First stop band for sound in a laminate of three layers

Longitudinal waves cross an infinite laminate of period 1, obeying −(p u′)′ = λ w u with λ = (2πν)². Its layers have thicknesses d = 0.3, 0.6 and 0.1, moduli p = 50, 4 and 10, and densities w = 12, 2 and 5. Bound the frequencies ν₁ and ν₂ at the edges of the first gap.

Bounds are rounded outwards (lower ones down, upper ones up). Percentages come from the printed numbers, and those after “at least” are rounded down.

The edges are the two lowest antiperiodic eigenvalues λⱼ = 1/xⱼ, and by Hadamard's theorem the period's transfer matrix has (2 + tr T)/4 = Π(1 − λxⱼ). A layer with r = d/p, m = wd and φ² = λrm multiplies (u, pu′) by [[cos φ, r sin φ/φ], [−λm sin φ/φ, cos φ]]. The running product T is a power series with exact rational coefficients, shown here cut short and rounded:

through layer | r | m | T₁₁ | T₁₂ | T₂₁ | T₂₂
1 | 0.006 | 3.6 | 1 − 0.0108λ + 1.9440×10⁻⁵λ² | 0.006 − 0.0000216λ | −3.6λ + 0.01296λ² | 1 − 0.0108λ + 1.9440×10⁻⁵λ²
2 | 0.15 | 1.2 | 1 − 0.6408λ + 0.020485λ² | 0.156 − 0.0066816λ | −4.8λ + 0.38592λ² | 1 − 0.108λ + 0.0025834λ²
3 | 0.01 | 0.5 | 1 − 0.6913λ + 0.025988λ² | 0.166 − 0.0081599λ | −5.3λ + 0.71874λ² | 1 − 0.1885λ + 0.0062602λ²

The full, unrounded product has
(2 + tr T)/4 ≈ 1 − 0.21995 λ + 0.008061971 λ² − 0.0001102855 λ³ + 8.017076×10⁻⁷ λ⁴ − 3.634017×10⁻⁹ λ⁵ + …

The xⱼ are the Green's operator's eigenvalues, all positive, and Newton's identities give its traces sₙ = Σ xⱼⁿ:
s₁ = Σr Σm/4 = 0.166×5.3/4 = 0.21995
s₂ ≈ 0.21995 s₁ − 0.008061971 × 2 ≈ 0.03225406
s₃ ≈ 0.21995 s₂ − 0.008061971 s₁ + 0.0001102855 × 3 ≈ 0.005651906
s₄ ≈ 0.21995 s₃ − 0.008061971 s₂ + 0.0001102855 s₁ − 8.017076×10⁻⁷ × 4 ≈ 0.001004156
s₅ ≈ 0.21995 s₄ − 0.008061971 s₃ + 0.0001102855 s₂ − 8.017076×10⁻⁷ s₁ + 3.634017×10⁻⁹ × 5 ≈ 0.0001786976

Since x₁ ≤ s₁, ν₁ ≥ 0.339 (Lyapunov, Krein). The ratio sₙ/sₙ₋₁ bounds x₁ from below, being a weighted mean of the xⱼ. Likewise the roots of (s₃ − xs₂)(s₅ − xs₄) = (s₄ − xs₃)² are Ritz values, and bound x₁ and x₂ from below. From these s₂ to s₅, x² − 0.198907x + 0.00372189 ≈ 0, so x₁ ≥ 0.17799 and x₂ ≥ 0.0209. Each leaves less of s₅ for the other: x₁⁵ + x₂⁵ ≤ s₅, with x₂ ≤ x₁, gives x₁ ≤ 0.17801 and x₂ ≤ 0.0357. The exact traces confirm all four. Without rounding, in terms of ν = 1/(2π√x), and ending at other traces, against a true gap of about 0.6756 (uncertified, from the roots of 2 + tr T):

last trace | ν₁ | ν₂ | share of the gap proved
1 | ≥ 0.339 | ≥ 0.479 | none
2 | [0.375, 0.416] | ≥ 0.494 | 11.5%
3 | [0.3770, 0.3803] | ≥ 0.625 | 36.2%
4 | [0.37722, 0.37740] | [0.761, 1.435] | 56.8%
5 | [0.3772326, 0.3772368] | [0.921, 1.101] | 80.5%
6 | [0.3772330, 0.3772332] | [1.011, 1.062] | 93.8%
7 | [0.3772330, 0.3772331] | [1.043, 1.055] | 98.5%
8 | [0.3772330, 0.3772331] | [1.0506, 1.0532] | 99.7%
9 | [0.3772330, 0.3772331] | [1.05236, 1.05290] | 99.9%

Nine traces take 11 ms and forbid 0.3772331 < ν < 1.05236, a band 94% as wide as its central frequency. By their upper bounds, the two edges supply at least 80% and 10% of s₁, and 99% and 0.21% of s₃. The travel time is Σ√(rm) ≈ 0.147 + 0.424 + 0.0707, so Bragg's condition gives ν ≈ 0.779, inside the gap.